Handy–Bessis bounds for the potential 2/r⁸ − 6/r (two dimensions, ℓ = 0)

A particle in two dimensions has H = ½p² + V(r), with V = 2/r⁸ − 6/r and ħ = m = 1. Its angular momentum is ℓ = 0. The continuous spectrum starts at 0. Bound the lowest level of this sector, E₀.

Bounds, including derived ones, are rounded outwards (lower ones down, upper ones up). Widths and widening factors come from the printed numbers.

The reduced radial function u obeys −0.5u″ + Uu = Eu, with U = 2r⁻⁸ − 0.125r⁻² − 6r⁻¹, and vanishes at the origin faster than any power. The lowest state has no node, so μₜ = ∫rᵗu dr are the moments of a positive measure. For a test function h, (H − E)h = R with
  R = −0.5h″ + (−6r⁻¹ − 0.125r⁻² + 2r⁻⁸ − E)h.
At E = E₀, ∫Ru dr = 0. Taking h = rᵗ for any integer t gives
  −Eμₜ − 6μₜ₋₁ − 0.125(2t − 1)²μₜ₋₂ + 2μₜ₋₈ = 0
With μ₀ = 1, in terms of E, μ₁, μ₋₁, μ₋₂, μ₋₃ and μ₋₄,
  μ₋₈ = (8E + 48μ₋₁ + μ₋₂)/16
  μ₋₉ = (8Eμ₋₁ + 48μ₋₂ + 9μ₋₃)/16
  μ₋₇ = (48 + 8Eμ₁ + μ₋₁)/16
  μ₋₁₀ = (8Eμ₋₂ + 48μ₋₃ + 25μ₋₄)/16

Their Hankel matrix must be positive, also when weighted by r. Where that fails, some h has R > 0, which the integral above forbids at E₀. At E = −2.9,
  h = r⁷ + 600r⁵ − 11000r⁴ + 75000r³ − 245700r² + 395000r − 270260 + 65500r⁻¹
  h″ = 42r⁵ + 12000r³ − 132000r² + 450000r − 491400 + 131000r⁻³
  R = 2.9r⁷ − 6r⁶ + 1718.875r⁵ − 35500r⁴ + 277425r³ − 1095155r² + 2385325r − 2877341.5 + 1762137r⁻¹ − 359217.5r⁻² − 72487.5r⁻³ − 22000r⁻⁴ + 150000r⁻⁵ − 491400r⁻⁶ + 790000r⁻⁷ − 540520r⁻⁸ + 131000r⁻⁹
R is positive for r > 0, with minimum 74 at r ≈ 1.30. As h > 0 too, the local energy E + R/h exceeds E, and E₀ > −2.9 (Barta).
At E = −2,
  h = r⁷ − 30r⁶ + 360r⁵ − 2200r⁴ + 7200r³ − 11900r² + 8300r − 2460 + 400r⁻¹
  h″ = 42r⁵ − 900r⁴ + 7200r³ − 26400r² + 43200r − 23800 + 800r⁻³
  R = 2r⁷ − 66r⁶ + 878.875r⁵ − 6106.25r⁴ + 23955r³ − 53525r² + 65500r − 41332.5 + 14524.5r⁻¹ − 2152.5r⁻² + 270r⁻³ − 4400r⁻⁴ + 14400r⁻⁵ − 23800r⁻⁶ + 16600r⁻⁷ − 4920r⁻⁸ + 800r⁻⁹
R is positive for r > 0, with minimum 15 at r ≈ 2.71. Here h changes sign at r ≈ 0.770 and 3.71. Kept only where h < 0, so that hR < 0, the test function is a trial state of energy below E, so E₀ < −2.
The table has the best bounds found as more moments are used, each with an exactly checked h. Diagonalization guides the search for E. The interval's width is relative to the first excitation energy in this sector, E₁ − E₀ ≈ 1.33.

moments | matrix size | E₀ | width | seconds
r⁻⁵ to r³ | 5 | ≥ −7.23 | — | 0.03
r⁻⁶ to r⁴ | 6 | ≥ −3.99 | — | 0.03
r⁻⁷ to r⁵ | 7 | [−3.99, −1.16] | 2.1 | 0.07
r⁻⁸ to r⁶ | 8 | [−3.26, −1.31] | 1.5 | 0.07
r⁻⁹ to r⁷ | 9 | [−2.84, −2.26] | 0.44 | 0.08
r⁻¹¹ to r⁹ | 11 | [−2.709, −2.687] | 0.017 | 0.1
r⁻¹³ to r¹¹ | 13 | [−2.7016, −2.6976] | 0.0030 | 0.2
r⁻¹⁵ to r¹³ | 15 | [−2.69974, −2.69924] | 3.8×10⁻⁴ | 0.2
r⁻¹⁷ to r¹⁵ | 17 | [−2.699680, −2.699623] | 4.3×10⁻⁵ | 0.3
r⁻²¹ to r¹⁹ | 21 | [−2.6996353, −2.69963425] | 7.9×10⁻⁷ | 0.7

With moments from r⁻¹¹ to r⁹: leaving out the matrix weighted by r widens the interval to [−2.84, −2.687], by a factor of 7.0.

Let E* be the lowest level for ℓ = 1. With test functions h,
  R = −0.5h″ + (−6r⁻¹ + 0.375r⁻² + 2r⁻⁸ − E)h
  −Eμₜ − 6μₜ₋₁ − 0.125(2t + 1)(2t − 3)μₜ₋₂ + 2μₜ₋₈ = 0
  μ₋₈ = (8E + 48μ₋₁ − 3μ₋₂)/16
  μ₋₉ = (8Eμ₋₁ + 48μ₋₂ + 5μ₋₃)/16
  μ₋₇ = (48 + 8Eμ₁ − 3μ₋₁)/16
At E = −3.2,
  h = r⁶ − 16r⁵ + 100r⁴ − 300r³ + 430r² − 243r + 47
  h″ = 30r⁴ − 320r³ + 1200r² − 1800r + 860
  R = 3.2r⁶ − 57.2r⁵ + 401.375r⁴ − 1406r³ + 2613.5r² − 2570.1r + 1339.65 − 373.125r⁻¹ + 19.625r⁻² − 32r⁻³ + 200r⁻⁴ − 600r⁻⁵ + 860r⁻⁶ − 486r⁻⁷ + 94r⁻⁸
R is positive for r > 0, with minimum 1.5 at r ≈ 1.12. Also h > 0, so E* > −3.2.
Moments from r⁻²¹ to r¹⁹ put E* in [−2.5062191, −2.50621822], and E* − E₀ in [0.19341515, 0.19341708].